Casimir bounds for Fe₆Ni₂ as an 8-site fragment of the face-centred cubic lattice

Sites 1, 2, 4, 5, 7, 8 are Fe³⁺ (s = 5/2); sites 3, 6 are Ni²⁺ (s = 1). H = Σ J Sᵢ·Sⱼ over 11 bonds (model values, cm⁻¹):
J = 40 on 1–5, 4–8
J = 20 on 1–3, 1–6, 2–3, 3–5, 3–8, 4–6, 6–7, 6–8
J = −4 on 3–6
Bound E₀, the lowest of its 419,904 energies, by splitting H into solvable pieces.

Bounds, including those in the coupled state's steps, are rounded outwards (lower ones down, upper ones up). Gaps, the slack and its shares come from the printed numbers.

If H is a sum of pieces, E₀ is at least the sum of their lowest eigenvalues. S(A) sums the spins on the sites A, so S(A)² = Σ s(s+1) + 2Σ Sᵢ·Sⱼ. Two such spins of sizes a and b, coupled to c (written a ⊗ b → c), have S(A)·S(B) = [c(c+1) − a(a+1) − b(b+1)]/2. Images are under (1 8)(2 7)(3 6)(4 5).

Minimizing each bond, E₀ ≥ −8×20×1×(5/2 + 1) − 2×40×(5/2)×(5/2 + 1) − 4×1×1 = −1264. That would need S₃·S(1,2,5,8) = −4×3.5 = −14, below its minimum −11.

A star is a site with some of its neighbours. A linear program shares the couplings among stars:
  20 S₃·S(1,2,5,8) ≥ −20×1×(10 + 1) = −220; likewise S₆·S(1,4,7,8)
  40 S₁·S₅ ≥ −40×(5/2)×(5/2 + 1) = −350; likewise S₄·S₈
  −4 S₃·S₆ ≥ −4×1×1 = −4
So E₀ ≥ −2×220 − 2×350 − 4 = −1144. No weights do better: ⟨Sᵢ·Sⱼ⟩ = −2.5 on 1–3, 1–6, 3–5, 3–8, 4–6, 6–8; −8.75 on 1–5, 4–8; −3.5 on 2–3, 6–7; 1 on 3–6 obeys all such inequalities at this energy. But it makes S(1,3,5)² = 19.5 + 2×(−2×2.5 − 8.75) = −8, below its minimum 0.

Adding triangles:
  10 S(1,3,5)² ≥ 0; likewise S(4,6,8)²
  20 S₃·S(2,8) ≥ −20×1×(5 + 1) = −120; likewise S₆·S(1,7)
  20 S₁·S₅ ≥ −20×(5/2)×(5/2 + 1) = −175; likewise S₄·S₈
  −4 S₃·S₆ ≥ −4×1×1 = −4
Pairs in several pieces get their full J: 2×20 = 40 on 1–5 (and pairs equivalent by symmetry). Subtract the squares' s(s+1) terms, 40×8.75 + 20×2 = 390. So E₀ ≥ −2×120 − 2×175 − 4 − 390 = −984. Bicliques such as S(1,3)·S(5,6) gain nothing.

S(A)², S(B)² and S(A)·S(B) commute, so mixed pieces are solvable too, bonded or not:
  20 S₃·S(1,5) + 20 S(1,5)² is least at 1 ⊗ 1 → 0: 20×(−2) + 20×2 = 0 [2 images]
  20 S₃·S(2,8) ≥ −20×1×(5 + 1) = −120; likewise S₆·S(1,7)
  −4 S₃·S₆ ≥ −4×1×1 = −4
Subtract the squares' s(s+1) terms, 80×8.75 = 700. So E₀ ≥ −2×120 − 4 − 700 = −944.

Any state's mean energy bounds E₀ from above. A collinear state with 3, 4, 5, 6 down frustrates 3–5, 4–6 and gives −2×250 − 6×50 − 4 + 2×50 = −704. In a coupled state Sᵢ acts as gᵢS(A) (projection theorem), with g = 1 at first. Joining A to B adds the energy K times the product S(A)·S(B), where K = Σ J gᵢgⱼ over the bonds between them:
  Align S(3,4) to 7/2: g = 2/7 for s = 1 and 5/7 for s = 5/2.
  Align S(5,6) to 7/2: g = 2/7 for s = 1 and 5/7 for s = 5/2.
  S₁ with S(5,6), 5/2 ⊗ 7/2 → 1: product (2 − 8.75 − 15.75)/2 = −11.25, K = 40×(5/7) + 20×(2/7) = 240/7, energy −2700/7; g scales by (8.75 − 11.25)/2 = −5/4 and 9/4.
  S(1,5,6) with S₇, 1 ⊗ 5/2 → 3/2: product (3.75 − 2 − 8.75)/2 = −3.5, K = 20×(9/14) = 90/7, energy −45; g scales by (2 − 3.5)/3.75 = −2/5 and 7/5.
  S(1,5,6,7) with S₂, 3/2 ⊗ 5/2 → 1: product (2 − 3.75 − 8.75)/2 = −5.25, K = 0, energy 0; g scales by (3.75 − 5.25)/2 = −3/4 and 7/4.
  S(1,2,5,6,7) with S₈, 1 ⊗ 5/2 → 7/2: product (15.75 − 2 − 8.75)/2 = 2.5, K = 20×(27/140) = 27/7, energy 135/14; g scales by (2 + 2.5)/15.75 = 2/7 and 5/7.
  S(1,2,5,6,7,8) with S(3,4), 7/2 ⊗ 7/2 → 0: product (0 − 15.75 − 15.75)/2 = −15.75, K = 20×(−3/28)×(2/7) + 20×(2/7)×(1/2) + 20×(27/196)×(2/7) − 4×(27/490)×(2/7) + 20×(27/490)×(5/7) + 20×(2/7)×(5/7) + 40×(5/7)×(5/7) > 28.2460, energy < −444.87.
So E₀ ≤ −2700/7 − 45 + 135/14 − 444.87 < −865.94, with S = 0.

method | certified E₀ | relative gap to −902.43
11 bonds | ≥ −1264.00 | 40%
+ 62 stars | ≥ −1144.00 | 27%
+ 4 triangles | ≥ −984.00 | 9.0%
+ 3 bicliques | ≥ −984.00 | 9.0%
5 pieces as above | ≥ −944.00 | 4.6%
SDP, ⟨O†O⟩ ≥ 0 for O linear in the spins (16 moments, <0.1 s) | ≥ −1056.56 | 17%
SDP, O quadratic (230 moments, 0.1 s) | ≥ −908.87 | 0.71%
collinear | ≤ −704.00 | 22%
coupled | ≤ −865.94 | 4.0%
matrix-product state (80 multiplets kept, S = 3, 1 s) | ≤ −902.43 | 0

Uncertified ⟨Sᵢ·Sⱼ⟩, averaged over images, in the matrix-product state (coupled state in brackets): −0.56 (0.48) on 1–3, −8.37 (−8.04) on 1–5, −2.38 (−3.21) on 1–6, −3.17 (−2.25) on 2–3, 0.31 (−0.62) on 3–5, 0.31 (−0.25) on 3–6. The last split's slack, −902.43 + 944 = 41.57, divides among its pieces by how far their means in that state (from unrounded correlations) exceed their minima:
piece | mean | minimum | share with images
20 S₃·S(1,5) + 20 S(1,5)² | 10.4 | 0 | 50%
20 S₃·S(2,8) | −111.0 | −120 | 43%
−4 S₃·S₆ | −1.3 | −4 | 6%
Rounding makes the shares total 99%.